A particle in a polyiamond of 44 triangles

·· ·· ·· ▲A ▼B ▲C ▼D ▲E ▼F ·· ·· ··
·· ·· ▲G ▼H ▲I ▼J ▲K ▼L ▲M ·· ·· ··
·· ·· ▼N ▲O ▼P ▲Q ▼R ▲S ▼T ▲U ·· ··
·· ·· ▲V ▼W ▲X ▼Y ▲Z ▼a ▲b ▼c ▲d ▼e
▼f ▲g ▼h ▲i ▼j ▲k ▼l ▲m ▼n ·· ·· ··
·· ·· ·· ▼o ▲p ▼q ·· ▼r ·· ·· ·· ··

These equilateral triangles of side 1 are joined along their common edges. Bound the lowest eigenvalue λ₁ of the continuum −∇² with hard walls. How much must be known about the higher levels?

Bounds are rounded outwards (lower ones down, upper ones up), and the tabulated levels μ are rounded down and Ritz values up. Gaps come from the printed bounds.

The area is 11√3, so Faber–Krahn gives λ₁ ≥ 0.9535. Along the three lattice directions, chord lengths ℓ are at most (6, 5, 5) in Y; (5, 5, 5) in Z, a and l; (6, 5, 4) in K, Q, R, X and j. Each chord costs at least π²/ℓ², |∇ψ|² is 2/3 of the three squared derivatives' sum, and no triangle, listed or not, has a smaller Σ1/ℓ² than the first, so λ₁ ≥ (2π²/3)(1/36 + 1/25 + 1/25) ≥ 0.7091.

Crouzeix–Raviart functions are linear on each triangle and match only at edge midpoints. Their lowest level μ obeys μu = 16u − 4s, where s sums u over the other edges of an edge's two triangles. By Collatz–Wielandt, the largest s/u for any positive u on the 55 inner edges bounds μ from below:

edge | u | s | s/u ≤
AB | 12 | 22 + 22 = 44 | 3.667
AH | 22 | 12 + 23 + 47 = 82 | 3.728
BC | 22 | 12 + 24 + 46 = 82 | 3.728
CD | 24 | 22 + 46 + 19 = 87 | 3.625
CJ | 46 | 22 + 24 + 61 + 65 = 172 | 3.740
DE | 19 | 24 + 14 + 33 = 71 | 3.737
EF | 14 | 19 + 33 = 52 | 3.715
EL | 33 | 19 + 14 + 57 + 33 = 123 | 3.728
GH | 23 | 22 + 17 + 47 = 86 | 3.740
GN | 17 | 23 + 38 = 61 | 3.589
HI | 47 | 22 + 23 + 61 + 70 = 176 | 3.745
IJ | 61 | 46 + 47 + 70 + 65 = 228 | 3.738
IP | 70 | 47 + 61 + 67 + 86 = 261 | 3.729
JK | 65 | 46 + 61 + 57 + 79 = 243 | 3.739
KL | 57 | 33 + 65 + 79 + 33 = 210 | 3.685
KR | 79 | 65 + 57 + 91 + 82 = 295 | 3.735
LM | 33 | 33 + 57 + 33 = 123 | 3.728
MT | 33 | 33 + 59 + 31 = 123 | 3.728
NO | 38 | 17 + 67 + 57 = 141 | 3.711
OP | 67 | 70 + 38 + 57 + 86 = 251 | 3.747
OW | 57 | 38 + 67 + 40 + 68 = 213 | 3.737
PQ | 86 | 70 + 67 + 91 + 94 = 322 | 3.745
QR | 91 | 79 + 86 + 94 + 82 = 341 | 3.748
QY | 94 | 86 + 91 + 86 + 89 = 352 | 3.745
RS | 82 | 79 + 91 + 59 + 75 = 304 | 3.708
ST | 59 | 33 + 82 + 75 + 31 = 221 | 3.746
Sa | 75 | 82 + 59 + 80 + 60 = 281 | 3.747
TU | 31 | 33 + 59 + 23 = 115 | 3.710
Uc | 23 | 31 + 36 + 18 = 85 | 3.696
VW | 40 | 57 + 23 + 68 = 148 | 3.700
Vh | 23 | 40 + 16 + 30 = 86 | 3.740
WX | 68 | 57 + 40 + 86 + 69 = 252 | 3.706
XY | 86 | 94 + 68 + 69 + 89 = 320 | 3.721
Xj | 69 | 68 + 86 + 48 + 55 = 257 | 3.725
YZ | 89 | 94 + 86 + 80 + 73 = 333 | 3.742
Za | 80 | 75 + 89 + 73 + 60 = 297 | 3.713
Zl | 73 | 89 + 80 + 56 + 47 = 272 | 3.727
ab | 60 | 75 + 80 + 36 + 33 = 224 | 3.734
bc | 36 | 23 + 60 + 33 + 18 = 134 | 3.723
bn | 33 | 60 + 36 + 27 = 123 | 3.728
cd | 18 | 23 + 36 + 5 = 64 | 3.556
de | 5 | 18 | 3.600
fg | 5 | 16 | 3.200
gh | 16 | 23 + 5 + 30 = 58 | 3.625
hi | 30 | 23 + 16 + 48 + 24 = 111 | 3.700
ij | 48 | 69 + 30 + 24 + 55 = 178 | 3.709
io | 24 | 30 + 48 + 10 = 88 | 3.667
jk | 55 | 69 + 48 + 56 + 33 = 206 | 3.746
kl | 56 | 73 + 55 + 33 + 47 = 208 | 3.715
kq | 33 | 55 + 56 + 12 = 123 | 3.728
lm | 47 | 73 + 56 + 27 + 20 = 176 | 3.745
mn | 27 | 33 + 47 + 20 = 100 | 3.704
mr | 20 | 47 + 27 = 74 | 3.700
op | 10 | 24 + 12 = 36 | 3.600
pq | 12 | 33 + 10 = 43 | 3.584

So μ ≥ 16 − 4×341/91 = 92/91, from QR. Liu's bound 1/λ₁ ≤ 1/μ + (0.1893h)² allows for what such functions miss on triangles of side h. With h = 1 it gives λ₁ ≥ 0.9756. From above, take a continuous piecewise linear ψ with these values on the lattice with h = 1/2, where dots lie on the wall:

                 ·   ·   ·   ·   ·   ·   ·
               ·   3   5   5   4   2   ·
             ·   5   9  10   9   6   ·
           ·   5  11  14  15  12   7   ·
         ·   4  10  15  18  17  13   7   ·
           ·   7  14  19  20  18  13   6   ·
             ·  10  17  20  19  16  10   4   ·   ·   ·
           ·   7  13  17  18  16  12   6   2   0   ·
 ·   ·   ·   4   9  13  15  14  11   6   ·   ·   ·
   ·   0   2   5   8  10   9   7   5   ·
     ·   ·   ·   4   6   5   ·   2   ·
               ·   2   2   ·   ·   ·
                 ·   ·   ·       ·

With Σψ² = 7943 and Σψψ′ = 22044 over neighbouring pairs, λ₁ ≤ 32(23829 − 22044)/(23829 + 22044) ≤ 1.246. On finer meshes, the same two methods give:

h | edges | μ | lower | upper | gap/upper | time
1/2 | 242 | 1.147 | 1.135 | 1.237 | 8.2% | 10 ms
1/4 | 1012 | 1.17008 | 1.167 | 1.202 | 2.9% | 20 ms
1/8 | 4136 | 1.178 | 1.177 | 1.190 | 1.1% | 60 ms
1/16 | 16720 | 1.1816 | 1.1814 | 1.1859 | 0.38% | 1.0 s (also bounding λ₂ to λ₅)

The finest mesh also proves λ₂ ≥ ρ = 2.59. For a normalized trial state u of energy Λ < ρ and a field σ with div σ = −Λu, let η² = ∫|σ − ∇u|². Lehmann–Goerisch gives 1/λ₁ ≤ 1/Λ + ρη²/(Λ²(ρ − Λ)).

degree | triangles | η² | lower | upper Λ | gap/upper | time
2 | 176 | 0.0077 | 1.175 | 1.190 | 1.3% | 20 ms
4 | 176 | 0.00177 | 1.1815 | 1.1848 | 0.28% | 40 ms
2 | 316, graded | 0.0011 | 1.1826 | 1.1847 | 0.18% | 30 ms
4 | 456, graded | 8.6×10⁻⁶ | 1.183666 | 1.1836825 | 0.0014% | 80 ms

Keep degree 4 without grading, whose lowest Ritz values are 1.1848, 2.607, 3.175 and 4.650. With n states, ρ must bound level n + 1 and exceed the n-th of these.

n | source of ρ | ρ | λ₁ ≥ | gap/1.1848
1 | two equal discs (Krahn–Szegő) | 1.90 | 1.1801 | 0.40%
1 | h = 1/2 | 2.45 | 1.1813 | 0.30%
1 | h = 1/4 | 2.55 | 1.1814 | 0.29%
1 | h = 1/16 | 2.59 | 1.1815 | 0.28%
2 | h = 1/16 | 3.16 | 1.1819 | 0.24%
4 | h = 1/16 | 5.22 | 1.1824 | 0.20%